Does a stack of six dielectric layers reflect at every angle up to 90°?

An infinite stack of period 1 has thicknesses d = 0.05, 0.15, 0.1, 0.2, 0.05 and 0.45 and permittivities ε = 20, 2.5, 5, 4, 2 and 16. Let ν be the period over the vacuum wavelength, and λ = (2πν)². Light that has angle θ in vacuum obeys −(p u′)′ = λ w u, with p = 1 and w = ε − sin²θ for TE waves, or p = 1/ε and w = 1 − sin²θ/ε for TM waves. The first gap runs from ν₁ to ν₂. Is any frequency in it for both polarizations and all θ ≤ 90°?

Bounds are rounded outwards (lower ones down, upper ones up). Percentages come from the printed numbers.

As θ grows w falls, so by min–max every edge rises, and only ν₂ at 0° and ν₁ at 90° matter. At 0° the two polarizations have the same bands, so start there with TE. The edges are the two lowest antiperiodic eigenvalues λⱼ = 1/xⱼ, and by Hadamard's theorem the period's transfer matrix has (2 + tr T)/4 = Π(1 − λxⱼ). A layer with r = d/p, m = wd and φ² = λrm multiplies (u, pu′) by [[cos φ, r sin φ/φ], [−λm sin φ/φ, cos φ]]. The running product T is a power series with exact rational coefficients, shown here cut short and rounded:

through layer | r | m | T₁₁ | T₁₂ | T₂₁ | T₂₂
1 | 0.05 | 1 | 1 − 0.025λ + 0.00010417λ² | 0.05 − 0.00041667λ | −λ + 0.0083333λ² | 1 − 0.025λ + 0.00010417λ²
2 | 0.15 | 0.375 | 1 − 0.203125λ + 0.0035954λ² | 0.2 − 0.0069792λ | −1.375λ + 0.049349λ² | 1 − 0.071875λ + 0.0012712λ²
3 | 0.1 | 0.5 | 1 − 0.365625λ + 0.014858λ² | 0.3 − 0.02λ | −1.875λ + 0.18945λ² | 1 − 0.196875λ + 0.0074951λ²
4 | 0.2 | 0.8 | 1 − 0.820625λ + 0.093066λ² | 0.5 − 0.088708λ | −2.675λ + 0.65329λ² | 1 − 0.516875λ + 0.046712λ²
5 | 0.05 | 0.1 | 1 − 0.956875λ + 0.12789λ² | 0.55 − 0.11584λ | −2.775λ + 0.74212λ² | 1 − 0.569375λ + 0.056918λ²
6 | 0.45 | 7.2 | 1 − 3.8256λ + 3.1237λ² | 1 − 1.5061λ | −9.975λ + 16.015λ² | 1 − 6.1494λ + 4.3892λ²

The full, unrounded product has
(2 + tr T)/4 ≈ 1 − 2.49375 λ + 1.878223 λ² − 0.5586066 λ³ + 0.08860475 λ⁴ − 0.008715058 λ⁵ + …

The xⱼ are the Green's operator's eigenvalues, all positive, and Newton's identities give its traces sₙ = Σ xⱼⁿ:
s₁ = Σr Σm/4 = 1×9.975/4 = 2.49375
s₂ ≈ 2.49375 s₁ − 1.878223 × 2 ≈ 2.462343
s₃ ≈ 2.49375 s₂ − 1.878223 s₁ + 0.5586066 × 3 ≈ 3.132469
s₄ ≈ 2.49375 s₃ − 1.878223 s₂ + 0.5586066 s₁ − 0.08860475 × 4 ≈ 4.225372
s₅ ≈ 2.49375 s₄ − 1.878223 s₃ + 0.5586066 s₂ − 0.08860475 s₁ + 0.008715058 × 5 ≈ 5.851644

Since x₁ ≤ s₁, ν₁ ≥ 0.100 (Lyapunov, Krein). The ratio sₙ/sₙ₋₁ bounds x₁ from below, being a weighted mean of the xⱼ. Likewise the roots of (s₃ − xs₂)(s₅ − xs₄) = (s₄ − xs₃)² are Ritz values, and bound x₁ and x₂ from below. From these s₂ to s₅, x² − 1.98142x + 0.804667 ≈ 0, so x₁ ≥ 1.4112 and x₂ ≥ 0.570. Each leaves less of s₅ for the other: x₁⁵ + x₂⁵ ≤ s₅, with x₂ ≤ x₁, gives x₁ ≤ 1.4209 and x₂ ≤ 0.761. The exact traces confirm all four. Without rounding, in terms of ν = 1/(2π√x), and ending at other traces, against a true gap of about 0.06320 (uncertified, from the roots of 2 + tr T):

last trace | ν₁ | ν₂ | share of the gap proved
1 | ≥ 0.100 | ≥ 0.142 | none
2 | [0.127, 0.161] | ≥ 0.151 | none
3 | [0.1315, 0.1412] | ≥ 0.157 | 25.0%
4 | [0.1329, 0.1362] | [0.165, 0.320] | 45.6%
5 | [0.13351, 0.13398] | [0.182, 0.211] | 76.0%
6 | [0.133643, 0.133681] | [0.1934, 0.1989] | 94.5%
7 | [0.1336546, 0.1336573] | [0.19629, 0.19716] | 99.1%
8 | [0.1336554, 0.1336557] | [0.19677, 0.19691] | 99.9%
9 | [0.1336555, 0.1336556] | [0.196846, 0.196868] | 99.98%

For TM at 90°:

through layer | r | m | T₁₁ | T₁₂ | T₂₁ | T₂₂
1 | 1 | 0.0475 | 1 − 0.02375λ + 9.4010×10⁻⁵λ² | 1 − 0.0079167λ | −0.0475λ + 0.00037604λ² | 1 − 0.02375λ + 9.4010×10⁻⁵λ²
2 | 0.375 | 0.09 | 1 − 0.0584375λ + 0.00078346λ² | 1.375 − 0.035807λ | −0.1375λ + 0.0038214λ² | 1 − 0.130625λ + 0.0017610λ²
3 | 0.5 | 0.08 | 1 − 0.14719λ + 0.0043879λ² | 1.875 − 0.13195λ | −0.2175λ + 0.011780λ² | 1 − 0.260625λ + 0.0080381λ²
4 | 0.8 | 0.15 | 1 − 0.38119λ + 0.026723λ² | 2.675 − 0.46895λ | −0.3675λ + 0.049908λ² | 1 − 0.601875λ + 0.049694λ²
5 | 0.1 | 0.025 | 1 − 0.41919λ + 0.032206λ² | 2.775 − 0.53253λ | −0.3925λ + 0.059907λ² | 1 − 0.67λ + 0.062198λ²
6 | 7.2 | 0.421875 | 1 − 4.7639λ + 2.9153λ² | 9.975 − 13.216λ | −0.814375λ + 1.0464λ² | 1 − 3.3595λ + 2.2815λ²

The full, unrounded product has
(2 + tr T)/4 ≈ 1 − 2.030848 λ + 1.299199 λ² − 0.3287778 λ³ + 0.04443591 λ⁴ − 0.003730872 λ⁵ + …

s₁ = Σr Σm/4 = 9.975×0.814375/4 = 2.03084765625
s₂ ≈ 2.030848 s₁ − 1.299199 × 2 ≈ 1.525945
s₃ ≈ 2.030848 s₂ − 1.299199 s₁ + 0.3287778 × 3 ≈ 1.446821
s₄ ≈ 2.030848 s₃ − 1.299199 s₂ + 0.3287778 s₁ − 0.04443591 × 4 ≈ 1.445721
s₅ ≈ 2.030848 s₄ − 1.299199 s₃ + 0.3287778 s₂ − 0.04443591 s₁ + 0.003730872 × 5 ≈ 1.486440

From these s₂ to s₅, x² − 1.56495x + 0.536379 ≈ 0, so x₁ ≥ 1.0579 and x₂ ≥ 0.506. Then x₁ ≤ 1.0777 and x₂ ≤ 0.695. The exact traces confirm all four. Without rounding, in terms of ν = 1/(2π√x), and ending at other traces, against a true gap of about 0.051373:

last trace | ν₁ | ν₂ | share of the gap proved
1 | ≥ 0.111 | ≥ 0.157 | none
2 | [0.143, 0.184] | ≥ 0.170 | none
3 | [0.149, 0.164] | ≥ 0.173 | 17.5%
4 | [0.1520, 0.1583] | [0.178, 0.373] | 38.3%
5 | [0.1533, 0.1548] | [0.191, 0.224] | 70.5%
6 | [0.15375, 0.15390] | [0.2018, 0.2076] | 93.2%
7 | [0.153801, 0.153814] | [0.20465, 0.20551] | 99.0%
8 | [0.1538057, 0.1538067] | [0.20510, 0.20523] | 99.8%
9 | [0.1538060, 0.1538062] | [0.205168, 0.205186] | 99.98%

So ν₁ at 90° lies in [0.1538060, 0.1538062] for TM, and nine traces likewise put it in [0.13864, 0.13865] for TE, against [0.196846, 0.196868] for ν₂ at 0°. Hence 0.1538062 < ν < 0.196846 is in the gap throughout, which is 68% of the gap proved at 0°.